Contact forces on a line: energy bounds for AAAAABB with masses 6 : 1

Particles on a continuous line, at zero total momentum, have H = Σpᵢ²/2mᵢ − Σgᵢⱼ δ(xᵢ − xⱼ), with ħ = 1, masses m_A = 6 and m_B = 1, and couplings g_AA = 1, g_AB = 1 and g_BB = 1. Like particles are bosons. Bound the bottom E of the spectrum of AAAAABB, and test its stability.

Bounds given as decimals are rounded outwards (lower ones down, upper ones up), and decimal values of ε down. Percentages come from the printed numbers.

Pairs. If the kinetic energy is shared out as Σaᵢⱼpᵢⱼ², with pᵢⱼ conjugate to xᵢ − xⱼ, each attractive pair contributes at least −g²/4a. With μ the reduced mass, the naive a = 1/(12μ) drops the pairs' overall motion, and Hall and Post's a = (mᵢ + mⱼ)/(2μΣm) does not. Their optimized version also mixes spectators' momenta into each pᵢⱼ (particles are numbered alphabetically). Percentages are gaps to the best upper bound, relative to its size.
The attractive pairs AA, AB and BB get a = (1/36, 7/72, 1/6) and E ≥ 10 × (−9) + 10 × (−18/7) − 3/2 = −1641/14 (139%), or a = (1/16, 49/384, 1/16) and E ≥ 10 × (−4) + 10 × (−96/49) − 4 = −3116/49 (30%). With p₁₂ = (p₁ − p₂)/2, p₁₆ = (p₁ − p₆)/2 + (4/11)(p₂ + p₃ + p₄ + p₅) + (15/44)p₇ and p₆₇ = (p₆ − p₇)/2, the shares can be a = (0.063081, 0.12048, 0.14801), rounded down, and E ≥ −62.08 (27%).

Orderings. Cut space into the orderings of the particles, and split each contact's g into shares y and y′ for the two orderings that meet there. In one ordering, give the particles numbers u that step up by y from left to right. Completing the squares |∂ᵢΨ + 2mᵢuᵢΨ|², with Σmu shifted to 0, absorbs those shares and leaves the energy ε = −2[Σmu² − (Σmu)²/Σm], so E ≥ min ε. One choice is y = g/2. Another is Barta's, 2mᵢuᵢ = −∂ᵢ ln ψ for ψ = exp(−Σκᵢⱼ|xᵢ − xⱼ|) with κ = μg, and then ε is ψ's local energy. Mirror images are counted together.
Here κ = 3 (AA), 6/7 (AB) and 1/2 (BB).
ordering | ε for y = g/2 | 2mu from ψ | its ε
AAAAABB | −2671/64 | −96/7, −54/7, −12/7, 30/7, 72/7, 53/14, 67/14 | −49.85
AAAABAB | −211/4 | −96/7, −54/7, −12/7, 30/7, 29/14, 12, 67/14 | −48.01
AAAABBA | −4351/64 | −96/7, −54/7, −12/7, 30/7, 29/14, 43/14, 96/7 | −44.95
AAABAAB | −3711/64 | −96/7, −54/7, −12/7, 5/14, 6, 12, 67/14 | −1327/28
AAABABA | −1159/16 | −96/7, −54/7, −12/7, 5/14, 6, 43/14, 96/7 | −44.34
AAABBAA | −5191/64 | −96/7, −54/7, −12/7, 5/14, 19/14, 54/7, 96/7 | −42.50
AABAAAB | −919/16 | −96/7, −54/7, −19/14, 0, 6, 12, 67/14 | −48.01
AABAABA | −4551/64 | −96/7, −54/7, −19/14, 0, 6, 43/14, 96/7 | −44.95
AABABAA | −79 | −96/7, −54/7, −19/14, 0, 19/14, 54/7, 96/7 | −1207/28
ABAAAAB | −3271/64 | −96/7, −43/14, −6, 0, 6, 12, 67/14 | −49.85
ABAAABA | −64 | −96/7, −43/14, −6, 0, 6, 43/14, 96/7 | −46.79
BAAAAAB | −39 | −67/14, −12, −6, 0, 6, 12, 67/14 | −52.91
Halving is limited by AAABBAA, where u = (0, 1/2, 1, 3/2, 2, 5/2, 3) and E ≥ −2[421/4 − (91/2)²/32] = −5191/64 (66%). Barta's choice is limited by BAAAAAB, and gives E ≥ −52.91 (8.1%).

Best shares. Maximizing min ε, with y + y′ ≥ g at each contact, is a convex problem, whose solution is rounded here. The last column compares its multipliers with the orderings' probabilities in the best one-term trial state, each rounded so that they add up to 1.
ordering | y | ε | probability
AAAAABB | 0.5, 0.5, 0.5, 0.5, 0.985, 0.5 | −48.99 | 0.232 / 0.234
AAAABAB | 0.5, 0.5, 0.5, 0.7, 0.015, 1.229 | −49.02 | 0.112 / 0.114
AAAABBA | 0.5, 0.5, 0.5, 0.661, 0.5, −0.229 | −48.99 | 0.034 / 0.037
AAABAAB | 0.5, 0.5, 0.409, 0.3, 0.5, 1.226 | −48.98 | 0.092 / 0.094
AAABABA | 0.5, 0.5, 0.376, 0.339, 0.933, −0.226 | −48.98 | 0.028 / 0.030
AAABBAA | 0.5, 0.5, 0.361, 0.5, 0.067, 0.5 | −49.03 | 0.021 / 0.023
AABAAAB | 0.5, 0.116, 0.591, 0.5, 0.5, 1.22 | −49.00 | 0.095 / 0.094
AABAABA | 0.5, 0.086, 0.624, 0.5, 0.928, −0.22 | −48.98 | 0.029 / 0.030
AABABAA | 0.5, 0.072, 0.639, 0.639, 0.072, 0.5 | −48.97 | 0.011 / 0.012
ABAAAAB | −0.179, 0.884, 0.5, 0.5, 0.5, 1.207 | −48.99 | 0.124 / 0.122
ABAAABA | −0.207, 0.914, 0.5, 0.5, 0.914, −0.207 | −48.97 | 0.019 / 0.020
BAAAAAB | 1.179, 0.5, 0.5, 0.5, 0.5, 1.179 | −49.00 | 0.203 / 0.190
So E ≥ −49.03, and with six decimals in y, E ≥ −48.990 (0.084%, 0.1 s).

Upper bounds. The state exp(−Σ c × gap between neighbours) is continuous if each rate c depends only on the two groups that the gap separates, and an ordering then has weight Π1/c, as does its mirror image.
Barta's ψ has c = 96/7 (A|AAAABB), 67/14 (B|AAAAAB), 150/7 (AA|AAABB), 235/14 (AB|AAAAB), 60/7 (BB|AAAAA), 162/7 (AAA|AABB), 319/14 (AAB|AAAB) and 132/7 (ABB|AAAA), and the weighted mean of its unrounded ε gives E ≤ −48.87. Rates (14, 4.5, 22, 17, 8.3, 23, 23, 19) give −48.882, and a sum of six such terms gives −48.949 (7.6 s).

Result. The same method bounds the fragments, whose energies are the break-up thresholds. For the whole cluster, −48.990 ≤ E ≤ −48.949. The thresholds obey E(AAAAAB) ≥ −38.418, E(AAAAA) + E(BB) ≥ −30.250, E(AAAABB) ≥ −27.734 and E(AAAAB) + E(AB) ≥ −20.910, and the rest are no lower than the last, so AAAAABB is stable by at least 10.